Handy–Bessis bounds for a superconducting island with Josephson energy −30 cos φ + 4 cos 2φ − 0.6 cos 3φ

A superconducting island has H = 4n² + V in units of its charging energy e²/2C, with V = −30 cos φ + 4 cos 2φ − 0.6 cos 3φ. The phase φ has period 2π, and n = −i d/dφ counts Cooper pairs, with no cut-off. V has a local minimum of −26.6 at φ = 0; a local maximum of 34.6 at φ = π. Bound the lowest level, E₀.

Bounds, including derived ones, are rounded outwards (lower ones down, upper ones up). Widths come from the printed numbers.

The lowest state has no node, so cₜ = ∫ψ cos tφ dφ are the moments of a positive measure. For a test function h, (H − E)h = R with
  R = −4h″ + (−30 cos φ + 4 cos 2φ − 0.6 cos 3φ − E)h.
At E = E₀, ∫Rψ dφ = 0. Taking h = cos tφ gives
  −0.3cₜ₊₃ + 2cₜ₊₂ − 15cₜ₊₁ + [4t² − E]cₜ − 15cₜ₋₁ + 2cₜ₋₂ − 0.3cₜ₋₃ = 0
With c₀ = 1, in terms of E, c₁ and c₂,
  c₃ = (−5E − 150c₁ + 20c₂)/3
  c₄ = (−450 − 100E − 2820c₁ − 30Ec₁ − 59c₂)/9
  c₅ = (−8820 + 250E + 9723c₁ − 600Ec₁ − 8740c₂ − 90Ec₂)/27
  c₆ = (26019 + 33800E + 450E² + 978000c₁ + 15000Ec₁ − 87500c₂ − 3600Ec₂)/81
  c₇ = (1897380 + 48250E + 18000E² − 451293c₁ + 651000Ec₁ + 2700E²c₁ + 1763780c₂ − 26190Ec₂)/243

Their Toeplitz matrix must be positive. Where that fails, some h has R > 0, which the integral above forbids at E₀. At E = −20.8,
  h = 9 + 10 cos φ + 4 cos 2φ + cos 3φ
  h″ = −10 cos φ − 16 cos 2φ − 9 cos 3φ
  R = 44.9 − 61.2 cos φ + 15.2 cos 2φ + 11.4 cos 3φ − 10 cos 4φ + 0.8 cos 5φ − 0.3 cos 6φ
R is positive, with minimum 0.29 at φ ≈ ±1.09. As h > 0 too, the local energy E + R/h exceeds E, and E₀ > −20.8 (Barta).
At E = −20.2,
  h = −5.6 − 11 cos φ − 3 cos 2φ − cos 3φ
  h″ = 11 cos φ + 12 cos 2φ + 9 cos 3φ
  R = 46.18 − 76.3 cos φ + 52.3 cos 2φ − 29.84 cos 3φ + 12.3 cos 4φ − 1.1 cos 5φ + 0.3 cos 6φ
R is positive, with minimum 0.68 at φ ≈ ±0.579. Here h changes sign at φ ≈ ±2.00. Kept only where h < 0, so that hR < 0, the test function is a trial state of energy below E, so E₀ < −20.2.
The table has the best bounds found as more moments are used, each with an exactly checked h. Diagonalization guides the search for E. The interval's width is relative to the first excitation energy, E₁ − E₀ ≈ 12.1.

moments up to | largest parity block | E₀ | width | seconds
harmonic 4 | 3 | [−24.7, −3.8] | 1.7 | 0.05
harmonic 6 | 4 | [−20.70, −20.29] | 0.034 | 0.03
harmonic 8 | 5 | [−20.481, −20.4706] | 8.6×10⁻⁴ | 0.04
harmonic 10 | 6 | [−20.475221, −20.475129] | 7.6×10⁻⁶ | 0.05
harmonic 12 | 7 | [−20.4751741, −20.4751727] | 1.2×10⁻⁷ | 0.05

E₀ is concave in the coefficient of cos φ in V, with slope ⟨cos φ⟩. The same method gives E₀ ≥ −22.177527 at −32 and E₀ ≥ −18.785966 at −28. The chords to E₀ ≤ −20.4751727 at −30 put ⟨cos φ⟩ in [0.8446, 0.8512], and diagonalization gives 0.8480.

Let E* be the lowest level for V = −30 cos φ + 2 cos 2φ − 0.6 cos 3φ. With test functions h,
  R = −4h″ + (−30 cos φ + 2 cos 2φ − 0.6 cos 3φ − E)h
  −0.3cₜ₊₃ + cₜ₊₂ − 15cₜ₊₁ + [4t² − E]cₜ − 15cₜ₋₁ + cₜ₋₂ − 0.3cₜ₋₃ = 0
  c₃ = (−5E − 150c₁ + 10c₂)/3
  c₄ = (−450 − 50E − 1350c₁ − 30Ec₁ − 359c₂)/9
  c₅ = (−4410 + 1750E + 52623c₁ − 300Ec₁ − 6650c₂ − 90Ec₂)/27
At E = −22.2,
  h = 6.3 + 7 cos φ + 3 cos 2φ + cos 3φ
  h″ = −7 cos φ − 12 cos 2φ − 9 cos 3φ
  R = 37.56 − 43.5 cos φ + 5.1 cos 2φ + 16.42 cos 3φ − 14.1 cos 4φ + 0.1 cos 5φ − 0.3 cos 6φ
R is positive, with minimum 1.3 at φ = 0. Also h > 0, so E* > −22.2.
At E = −21,
  h = −1.7 − 8 cos φ − cos 2φ − cos 3φ
  h″ = 8 cos φ + 4 cos 2φ + 9 cos 3φ
  R = 83.6 − 142.7 cos φ + 97 cos 2φ − 48.98 cos 3φ + 16.4 cos 4φ − 0.7 cos 5φ + 0.3 cos 6φ
R is positive, with minimum 0.43 at φ ≈ ±0.603. Here h changes sign at φ ≈ ±1.72, so E* < −21.
Moments up to harmonic 12 put E* in [−21.5493902, −21.5493852], and E* − E₀ in [−1.0742175, −1.0742111].